The Neumann gap of a polyomino of 15 squares

· A B · C ·
· · D E F ·
· G H I J K
L M · N · ·
· · · O · ·

With ∂ψ/∂n = 0 on the boundary of these 15 unit squares, the continuum −∇² has λ₁ = 0. Bound λ₂. Does the Payne–Weinberger bound for convex regions survive?

Bounds are rounded outwards (lower ones down, upper ones up). Widths and ratios come from the printed bounds.

Let m be the mean of ψ on a square. Over adjacent pairs, Σ(m − m′)² ≤ ∫|∇ψ|², and the variance within the squares is at most ∫|∇ψ|²/π². Adding the variances between and within them gives 1/λ₂ ≤ 1/a + 1/π², where a is the gap of the squares' graph Laplacian.

Dropping DH and FJ leaves a tree. Join every pair of squares by its path. By Cauchy–Schwarz, 15/a is at most the largest total length of the paths through one link.

link | smaller side | sizes | each side's summed distances to it | total length
EI | ABCDEF | 6, 9 | 9, 16 | 6×9 + 9×9 + 6×16 = 231
HI | GHLM | 4, 11 | 6, 21 | 4×11 + 11×6 + 4×21 = 194
GH | GLM | 3, 12 | 3, 32 | 3×12 + 12×3 + 3×32 = 168
DE | ABD | 3, 12 | 3, 28 | 3×12 + 12×3 + 3×28 = 156
GM | LM | 2, 13 | 1, 44 | 2×13 + 13×1 + 2×44 = 127
BD | AB | 2, 13 | 1, 40 | 2×13 + 13×1 + 2×40 = 119
EF | CF | 2, 13 | 1, 31 | 2×13 + 13×1 + 2×31 = 101
IJ | JK | 2, 13 | 1, 28 | 2×13 + 13×1 + 2×28 = 95
IN | NO | 2, 13 | 1, 28 | 2×13 + 13×1 + 2×28 = 95
LM | L | 1, 14 | 0, 57 | 14 + 57 = 71
AB | A | 1, 14 | 0, 53 | 14 + 53 = 67
CF | C | 1, 14 | 0, 44 | 14 + 44 = 58
JK | K | 1, 14 | 0, 41 | 14 + 41 = 55
NO | O | 1, 14 | 0, 41 | 14 + 41 = 55

So a ≥ 5/77 and λ₂ ≥ 0.0645. The full Laplacian has the diagonal (1, 2, 1, 3, 3, 3, 2, 3, 4, 3, 1, 1, 2, 2, 1). With 0.174 taken off it, the pivots are 0.826, 0.615, 0.826, 1.20, 1.99, 1.11, 1.83, 0.941, 0.358, −10.4, 0.922, 0.826, 0.077, 1.23, 0.014. Only J's is negative, so a > 0.174 and λ₂ ≥ 0.170. From above, try a bilinear ψ with these corner values:

  ·   1   0   0 −10 −10   ·
  ·   0   1  −1  −8 −10   ·
  ·  15   7  −1  −7 −10 −12
 24  19  13  −2  −7 −11 −12
 24  22  20  −8  −8   ·   ·
  ·   ·   ·  −9  −9   ·   ·

Summed from A to O, ∫|∇ψ|² = (4 + 10 + 16 + 240 + 256 + 40 + 448 + 880 + 184 + 76 + 16 + 96 + 262 + 136 + 6)/6 = 445, ∫ψ² = (10 + 4 + 3256 + 192 + 778 + 2776 + 6784 + 1078 + 742 + 2794 + 4564 + 17868 + 12448 + 1468 + 2604)/36 = 3187/2 and ∫ψ = −1. Without its mean, ψ gives λ₂ ≤ 0.280. On triangles of diameter h, Crouzeix–Raviart elements with Liu's correction, and conforming linear ones, give these lower and upper bounds:

h | edges | lower | upper | width/upper | time
1 | 104 | 0.204 | 0.284 | 28% | 10 ms
1/2 | 388 | 0.223 | 0.256 | 13% | 20 ms
1/4 | 1496 | 0.232 | 0.245 | 5.3% | 30 ms
1/8 | 5872 | 0.2358 | 0.2407 | 2.0% | 0.2 s (also bounding λ₃ to λ₆)

The farthest corners are 5 apart across and 4 in height. For a convex region, Payne and Weinberger would give λ₂ ≥ π²/41 ≥ 0.24072. Here that is false: it is 1.0001 times the upper bound 0.2407.